Moment hierarchy for the spin-1/2 Heisenberg model on a bond-depleted body-centred cubic lattice, J = (0.4, 1, 1)

Spins 1/2 sit on an infinite body-centred cubic lattice with 1/3 of its bonds removed. Its 3D cell has six sites (A1 to A4, B1, B2), and A2(1,1,0) is A2 shifted by (1,1,0) cells. Each cell's 16 bonds form three symmetry classes:
class 1, J₁ = 0.4: A1–A2, A1–A2(1,1,0), A3–A4, A3–A4(1,−1,0) (making chains)
class 2, J₂ = 1: A1–B1, A1–B1(1,1,0), A2–B2, A2–B2(1,1,0), A3–B1, A3–B1(1,−1,0), A4–B2(1,0,1), A4–B2(0,1,1) (making sheets)
class 3, J₃ = 1: A1–A2(1,0,0), A1–A2(0,1,0), A3–A4(1,0,0), A3–A4(0,−1,0) (making chains)
H = Σ J Sᵢ·Sⱼ counts each bond once, with ħ = 1. Bound the ground-state energy per site, e.

Bounds and proved ranges are rounded outwards (lower ends down, upper ends up), and a tiny safety margin can shift even round values. Gaps and percentages come from the printed numbers.

Let c₁, c₂, c₃ be the means of ⟨S·S⟩ over each class. Then e = (4/15)c₁ + (4/3)c₂ + (2/3)c₃. Squares give a first bound. Their four-spin terms cancel by S×S = iS, and an unbonded pair is given its extreme S·S.
Let S be A1's spin, and L₁ the sum over A2, A2(1,1,0), L₂ the sum over B1, B1(1,1,0) and L₃ the sum over A2(1,0,0), A2(0,1,0). For U = −3.2 S − 0.17 L₁ − 0.5 L₂ − 0.48 L₃ + iS×(0.34 L₁ + L₂ + 0.95 L₃) and V = 1.6 + S·(0.34 L₁ + L₂ + 0.95 L₃),
  0 ≤ U†·U + V² = 10.24 + 4.1208 S·L₁ + 10.8 S·L₂ + 10.3775 S·L₃ + 0.1156 L₁² + 0.68 L₁·L₂ + 0.6477 L₁·L₃ + L₂² + 1.905 L₂·L₃ + 0.907275 L₃².
On average S·L₁ = 2c₁, S·L₂ = 2c₂, S·L₃ = 2c₃, L₁² ≤ 2, L₁·L₂ ≤ 1, L₁·L₃ ≤ 1, L₂² ≤ 2, L₂·L₃ ≤ 1 and L₃² ≤ 2, so 8.2416 c₁ + 21.6 c₂ + 20.755 c₃ ≥ −17.51845.
Let S be B1's spin, and L₂ the sum over A1, A1(−1,−1,0), A3, A3(−1,1,0). For U = −3S − 0.5 L₂ + iS×L₂ and V = 1.5 + S·L₂,
  0 ≤ U†·U + V² = 9 + 10S·L₂ + L₂².
On average S·L₂ = 4c₂ and L₂² ≤ 6, so 40c₂ ≥ −15.
Multiplying by 0.03212 and 0.01599 and adding gives e ≥ −0.80255 + R, with the remainder R = 0.00195 c₁ − 0.00006 c₂ + 0.00002 c₃ (rounded away from zero). Since c₁ ≥ −3/4, c₂ ≤ 1/4 and c₃ ≥ −3/4, R ≥ −0.0015. So e ≥ −0.8041.

Any state bounds e from above. These repeat a unit along the given cell vectors, perhaps with commuting or disjoint gates on top, so that interval arithmetic can evaluate them on the infinite lattice.
optimized unit | repeated by | e ≤
six unentangled spins | (1,0,0) (0,1,0) (0,0,1) | −0.5666
six spins with 16 commuting gates exp(−iθSᶻSᶻ), one a bond, in local axes | (1,0,0) (0,1,0) (0,0,1) | −0.6954
one 14-site and one 10-site cluster | (2,1,0) (1,0,1) (0,2,0) | −0.6440
one 16-site and one 8-site cluster joined by six 4-site gates | (2,0,0) (1,−2,0) (0,0,1) | −0.6882

The matrix ⟨P†Q⟩ over any list of operators is positive semidefinite in every state. A ground state averaged over symmetries keeps its energy, so entries can be equated under translations and 16 point operations, and many vanish or coincide by spin symmetries and time reversal. Optimizing over the remaining entries, or moments, is a semidefinite program, whose dual certificate is verified in interval arithmetic. Lists are centred on A1 and B1, with 1 included, and reach is the sum of an operator's sites' distances from the centre, in bonds. For example, with A1, A2, B1 as sites 0 to 2, the matrix's real part, summed over components, includes
P \ Q | S₀ | S₁ | S₂ | iS₀×S₁ | iS₀×S₂
S₀ | 3/4 | c₁ | c₂ | −c₁ | −c₂
S₁ | c₁ | 3/4 | ⟨S₁·S₂⟩ | c₁ | 0
S₂ | c₂ | ⟨S₁·S₂⟩ | 3/4 | 0 | c₂
iS₀×S₁ | −c₁ | c₁ | 0 | 3/8 − (1/2)c₁ | (1/2)⟨S₁·S₂⟩
iS₀×S₂ | −c₂ | 0 | c₂ | (1/2)⟨S₁·S₂⟩ | 3/8 − (1/2)c₂

rung | operators added (how many at each centre) | moments | e ≥ | relative gap to −0.6954 | uncertified c₁, c₂, c₃ | seconds
1 | Sᵢ to reach 1 (7+5) | 11 | −1.7001 | 144% | −0.75, −0.75, −0.75 | <0.1
2 | Sᵢ to reach 2 (26+23) | 56 | −1.7001 | 144% | −0.75, −0.75, −0.75 | <0.1
3 | Sᵢ·Sⱼ on bonds to reach 3 (32+24) | 153 | −1.0995 | 58% | −0.44, −0.50, −0.47 | <0.1
4 | Sᵢ×Sⱼ on bonds to reach 3 (32+24) | 343 | −0.7778 | 12% | −0.25, −0.36, −0.34 | 0.1
5 | rank-2 SᵢSⱼ on bonds to reach 3 (32+24) | 343 | −0.7778 | 12% | −0.25, −0.36, −0.34 | 0.2
6 | products of spins two steps apart to reach 2 (102+72) | 1095 | −0.7448 | 7.1% | −0.23, −0.35, −0.33 | 1
7 | three-spin products to reach 3 (164+104) | 1095 | −0.7370 | 6.0% | −0.23, −0.34, −0.33 | 2
8 | Sᵢ to reach 3 (74+67); Sᵢ×Sⱼ on bonds to reach 5 (106+104) | 3996 | −0.7298 | 4.9% | −0.23, −0.34, −0.32 | 36
Rank 2 is the symmetric traceless part of the tensor product, and pairs two steps apart get all three products. Three-spin products live on connected triples, as Sᵢ(Sⱼ·Sₖ) and Sᵢ·(Sⱼ×Sₖ). The levels of a three-arm star require 2c₁ + c₂ ≥ −1.25, but rungs 1, 2 and 3 have −2.25, −2.25 and −1.38. Rung 4 has −0.86.

Starting from rung 7's −0.7370, each group of operators is either dropped or extended by one shell, and the extensions' gains were used to choose rung 8:
operators | e ≥ if dropped | next reach (how many) | moments | e ≥ if extended
Sᵢ | −0.7434 | 3 (74+67) | 2305 | −0.7342
Sᵢ·Sⱼ on bonds | −0.7370 | 5 (106+104) | 1950 | −0.7369
Sᵢ×Sⱼ on bonds | −0.7491 | 5 (106+104) | 2786 | −0.7339
rank-2 SᵢSⱼ on bonds | −0.7370 | not run | – | –
products of spins two steps apart | −0.7427 | not run | – | –
three-spin products | −0.7448 | 4 (192+112) | 1820 | −0.7367
Dropping Sᵢ×Sⱼ on bonds costs most, 0.0121 or 29% of that rung's gap. Of the extensions that were run, that of Sᵢ×Sⱼ on bonds gains most, 0.0031 or 7.5% of that rung's gap. Adding Sᵢ·Sⱼ on bonds gained 0.6006 at first, but none of that is lost by dropping them now.

Rung 8 raises the −0.8041 worked out above to −0.7298, with a separate certificate that isn't printed. So −0.7298 ≤ e ≤ −0.6954, which is 0.1288 to 0.1632 below the unentangled state's −0.5666. Quantum Monte Carlo on 1536 sites at temperature 1/40 gives an uncertified −0.7079 ± 0.0001, 64% of the way from the lower bound to the upper. Minimizing and maximizing a mean under rung 7 and e ≤ −0.6954 bounds it too.
symmetry-averaged mean | rung 8, uncertified | best trial state | proved range
c₁ | −0.227 | −0.232 | −0.350 to −0.020
c₂ | −0.340 | −0.320 | −0.364 to −0.278
c₃ | −0.324 | −0.309 | −0.405 to −0.206
S·S on A1–A1(1,0,0) (2 steps) | 0.191 | not run | −0.009 to 0.246
S·S on A1–B2(1,1,0) (2 steps) | 0.190 | not run | ≥ −0.044
S·S on A1–B1(1,0,0) (3 steps) | −0.188 | not run | −0.332 to 0.078
S·S on A1–A4 (3 steps) | −0.193 | not run | not run
S·S on A1–A3(0,1,0) (4 steps) | 0.198 | not run | not run

At other values of J₃, rung 7 and a state with commuting gates, its repeating unit and angles chosen afresh for each row, give these bounds, beside the rung's uncertified means:
J₃ | e ≥ | e ≤ | relative gap | c₁ | c₂ | c₃ | S·S on A1–A1(1,0,0)
0.25 | −0.5931 | −0.5579 | 6.3% | −0.29 | −0.36 | −0.23 | 0.20
0.5 | −0.6357 | −0.5993 | 6.1% | −0.27 | −0.35 | −0.28 | 0.21
0.75 | −0.6843 | −0.6454 | 6.0% | −0.25 | −0.35 | −0.30 | 0.20
1.25 | −0.7929 | −0.7483 | 6.0% | −0.22 | −0.34 | −0.34 | 0.19
1.5 | −0.8514 | −0.8037 | 5.9% | −0.21 | −0.33 | −0.36 | 0.19
2 | −0.9739 | −0.9195 | 5.9% | −0.19 | −0.31 | −0.38 | 0.18